Weighted cluster bounds for the Hubbard model on the orthogonal-dimer chain at n = 5/4

Spin-½ electrons move on an infinite one-dimensional lattice with sites A, B, C and D in each cell. Each cell's bonds, with the far end's cell offset in brackets, are of three types:
  α (sides): A–B, A–C, B–D, C–D
  β (dimers): B–C
  γ (dimers): D–A(1)
Each site has three bonds.

  H = −Σ_bonds t T_ij + Σ_sites U d_i,

with T_ij = Σ_σ (c†_iσ c_jσ + h.c.), n_i = n_i↑ + n_i↓ and d_i = n_i↑ n_i↓. Here t = 1 and U = 8. There are n = 5/4 electrons per site, or 5 per cell, and e is the ground-state energy per site. How well do clusters of 2 to 8 sites, and stars, bound e from below?

Bounds are rounded outwards (lower ones down, upper ones up), and levels are rounded down unless marked “about”. Unless stated otherwise, gaps and percentages come from the printed numbers.

Single bonds. Sharing each site's terms equally among its bonds writes H − μ Σ n_i, with μ = 8.2, as a sum of two-site operators h.
  α, 4 per cell (1 = A, 2 = B): h = −T_12 + (8/3)(d_1 + d_2) − (41/15)(n_1 + n_2). With N = 0 to 4 electrons the lowest levels are 0, −56/15, −62/15 − (2/3)√13 ≥ −6.5371, −98/15 and −5.6.
  β, 1 per cell (1 = B, 2 = C): the same h as α.
  γ, 1 per cell (1 = D, 2 = A): the same h as α.
A cell has ⟨Σ n_i⟩ = 5, so e ≥ [4 × (−6.5371) − 6.5371 − 6.5371 + 8.2 × 5]/4 ≥ 0.4443.

Stars. Give each site its own terms, with μ = 7, and half of each of its bonds. Its neighbours then enter through a single orbital 2, with hopping ½√(Σt²).
  A and D: Σt² = 3 × 1², so h = −√0.75 T_12 + 8 d_1 − 7 n_1, with lowest levels 0, −3.5 − √13 ≥ −7.1056, −7.9556, −7.5 and −6 for N = 0 to 4.
  B and C: Σt² = 3 × 1², so h = −√0.75 T_12 + 8 d_1 − 7 n_1, with lowest levels 0, −3.5 − √13 ≥ −7.1056, −7.9556, −7.5 and −6 for N = 0 to 4.
So e ≥ [2 × (−7.9556) + 2 × (−7.9556) + 7 × 5]/4 = 0.7944.

Upper bounds come from trial states. Uncorrelated sites, filled at random so as to minimize just the on-site terms, have energy 2. A Hartree–Fock state in a doubled cell (local spins up to 0.39, hardly any net spin) gives e ≤ 1.2993. Matrix-product states of bond dimension 16, 40 and 100 give e ≤ 1.2286, 1.2253 and 1.2249. A gap is the distance from a lower bound to 1.2249, relative to the energy 2 − 1.2249 = 0.7751 gained over the uncorrelated sites.

Anderson's clusters. Averaging a ground state over the lattice's symmetries keeps its energy and gives equivalent terms equal means. The equivalent sites are A ~ D and B ~ C. So if a cluster operator h has the same total coefficient, for each type of term, as one cell of H − μ Σ n_i, then 4e − 5μ = ⟨h⟩, which is at least the lowest level λ of h over all sectors of particle number and Sᶻ. Each bound has its own best μ, and a cluster's means refer to a mixture of the lowest states of h with the right density. Several clusters (I, II, …) may share h, and then their λ add. In equal sharing, each of them counts once for every symmetric copy that it has per cell. The table gives the lower bound on e when each total is shared equally, and when the shares are optimized. Sites are named by position, so B1 is site B of cell 1.
row | sites | shape | bonds | largest sector | equal weights | optimized | gap | seconds
(a) | A0 B0 C0; B0 D0 A1 | triangle; path | 2α 1β; 1α 1γ | 9 | 0.8552 | 0.9872 | 31% | <0.1
(b) | B0 C0 D0 A1 | triangle, one dangling site | 2α 1β 1γ | 36 | 0.9897 | 1.0349 | 25% | <0.1
(c) | A0 B0 C0 D0 A1 | two triangles, one dangling site | 4α 1β 1γ | 100 | 1.1488 | 1.1676 | 7.4% | 0.1
(d) | B0 C0 D0 A1 B1 C1 | two triangles | 4α 2β 1γ | 400 | 1.1264 | 1.1264 | 13% | 0.1
(e) | D0 A1 B1 C1 D1 A2 | two triangles, two dangling sites | 4α 1β 2γ | 400 | 1.1642 | 1.1877 | 4.8% | 0.2
(f) | A0 B0 C0 D0 A1 B1 C1 | three triangles | 6α 2β 1γ | 1225 | 1.1484 | 1.1819 | 5.5% | 0.9
(g) | A0 B0 C0 D0 A1 B1 C1 D1 | four triangles | 8α 2β 1γ | 4900 | 1.1456 | 1.1925 | 4.2% | 3
With equal weights (d), (f) and (g) each lose to some smaller cluster. Optimized, (c) with 5 sites beats every equal-weight row.

Number the sites as listed, from 1. Row (a) has bonds α 12 13, β 23 in I and α 12, γ 23 in II. Its optimized weights, at μ = 7.24, round to
  h on I = −3.93(T_12 + T_13)/2 − T_23 + 7.9 d_1 + 15.77(d_2 + d_3)/2 − 6.81 n_1 − 14.33(n_2 + n_3)/2.
  h on II = −0.07 T_12 − T_23 + 4.18 d_2 + 3.92 d_3 + 0.23 d_1 − 3.95 n_2 − 3.72 n_3 − 0.15 n_1.
With 0, 1, 2, … electrons the lowest levels are about 0.00, −10.35, −19.08, −23.598, −23.597, −21.88, −18.61 on I; 0.00, −4.84, −8.49, −8.653, −8.654, −8.53, −7.31 on II. The proved minima give e ≥ [−23.5982 − 8.6538 + 7.24 × 5]/4 = 0.9870. A separate certificate, not shown, has less rounded coefficients, and its own minima over all particle numbers give 0.9872.

Row (c) has bonds α 12 13 24 34, β 23, γ 45. Its optimized weights, at μ = 7.54, round to
  h = −1.63(T_12 + T_13)/2 − 2.37(T_24 + T_34)/2 − T_23 − T_45 + 2.51 d_1 + 9.72 d_4 + 3.77 d_5 + 16(d_2 + d_3)/2 − 2.37 n_1 − 8.99 n_4 − 3.72 n_5 − 15.08(n_2 + n_3)/2.
The levels are about 0.00, −10.61, −19.62, −25.52, −29.59, −32.22, −33.029, −33.032, −32.15, −30.69, −28.32. The proved minimum gives e ≥ [−33.0320 + 7.54 × 5]/4 = 1.1670. A separate certificate with less rounded coefficients gives 1.1676.

Row (e) has bonds α 23 24 35 45, β 34, γ 12 56. Its optimized weights, at μ = 7.36, round to
  h = −4(T_23 + T_24 + T_35 + T_45)/4 − T_34 − (T_12 + T_56)/2 + 3.17(d_1 + d_6)/2 + 12.83(d_2 + d_5)/2 + 16(d_3 + d_4)/2 − 2.99(n_1 + n_6)/2 − 11.73(n_2 + n_5)/2 − 14.72(n_3 + n_4)/2.
The levels are about 0.00, −9.48, −17.73, −23.21, −28.04, −29.73, −31.28, −32.049, −32.049, −31.77, −30.79, −29.10, −26.88. The proved minimum gives e ≥ [−32.0494 + 7.36 × 5]/4 ≥ 1.1876. A separate certificate with less rounded coefficients gives 1.1877.

Row (g) has bonds α 12 13 24 34 56 57 68 78, β 23 67, γ 45. In its certificate, at μ = 7.31, h is the sum over rows of the coefficient times the average of the operators.
operators | equal share | mean at equal shares (uncertified) | optimized coefficient, rounded
T_ij on α bonds, total −4:
  T_12, T_13, T_68, T_78 | 1/2 | 0.60 | −1.24
  T_24, T_34, T_56, T_57 | 1/2 | 0.50 | −2.76
d_i on A and D, total 16:
  d_1, d_8 | 1/2 | 0.26 | 1.67
  d_4, d_5 | 1/2 | 0.23 | 14.33
n_i on A and D, total −14.62:
  n_1, n_8 | 1/2 | 1.25 | −1.57
  n_4, n_5 | 1/2 | 1.18 | −13.05
The terms that leave no choice add −(T_23 + T_67)/2 − T_45 + 16(d_2 + d_3 + d_6 + d_7)/4 − 14.62(n_2 + n_3 + n_6 + n_7)/4.
The levels are about 0.00, −7.79, −14.31, −18.84, −23.21, −26.27, −29.28, −30.19, −31.12, −31.65, −31.780, −31.68, −31.36, −30.55, −29.76, −28.56, −26.48. The proved minimum gives e ≥ [−31.7799 + 7.31 × 5]/4 ≥ 1.1925. Equal weights let ⟨T_12⟩ exceed ⟨T_24⟩ by 0.10, and the optimum brings both to about 0.61.

Reweighting (g) gains 0.0469, or 59% of its gap at equal weights. By the unrounded bounds of separate runs, reweighting only T_ij gives 8% of that gain, only n_i gives 5% and only d_i gives 1%. Reweighting all but T_ij gives 65%, all but n_i gives 11% and all but d_i gives 8%.

The gap 0.0324 of (g) splits among the terms of H by the difference of their uncertified means:
term | coefficient per site | mean in the bound | in the best trial state | part of the gap
T_ij on α bonds | −1 | 0.6059 | 0.5486 | 0.057
T_ij on β bonds | −0.25 | 0.4830 | 0.5389 | −0.014
T_ij on γ bonds | −0.25 | 0.8853 | 0.8425 | 0.011
d_i on A and D | 4 | 0.2821 | 0.2526 | −0.118
d_i on B and C | 4 | 0.2531 | 0.2771 | 0.096

Result: 1.1925 ≤ e ≤ 1.2249, a gap of 4.2%. The lower bound comes from row (g), as worked above. The best mean-field energy found, 1.2993, is too high by 0.0744 to 0.1068.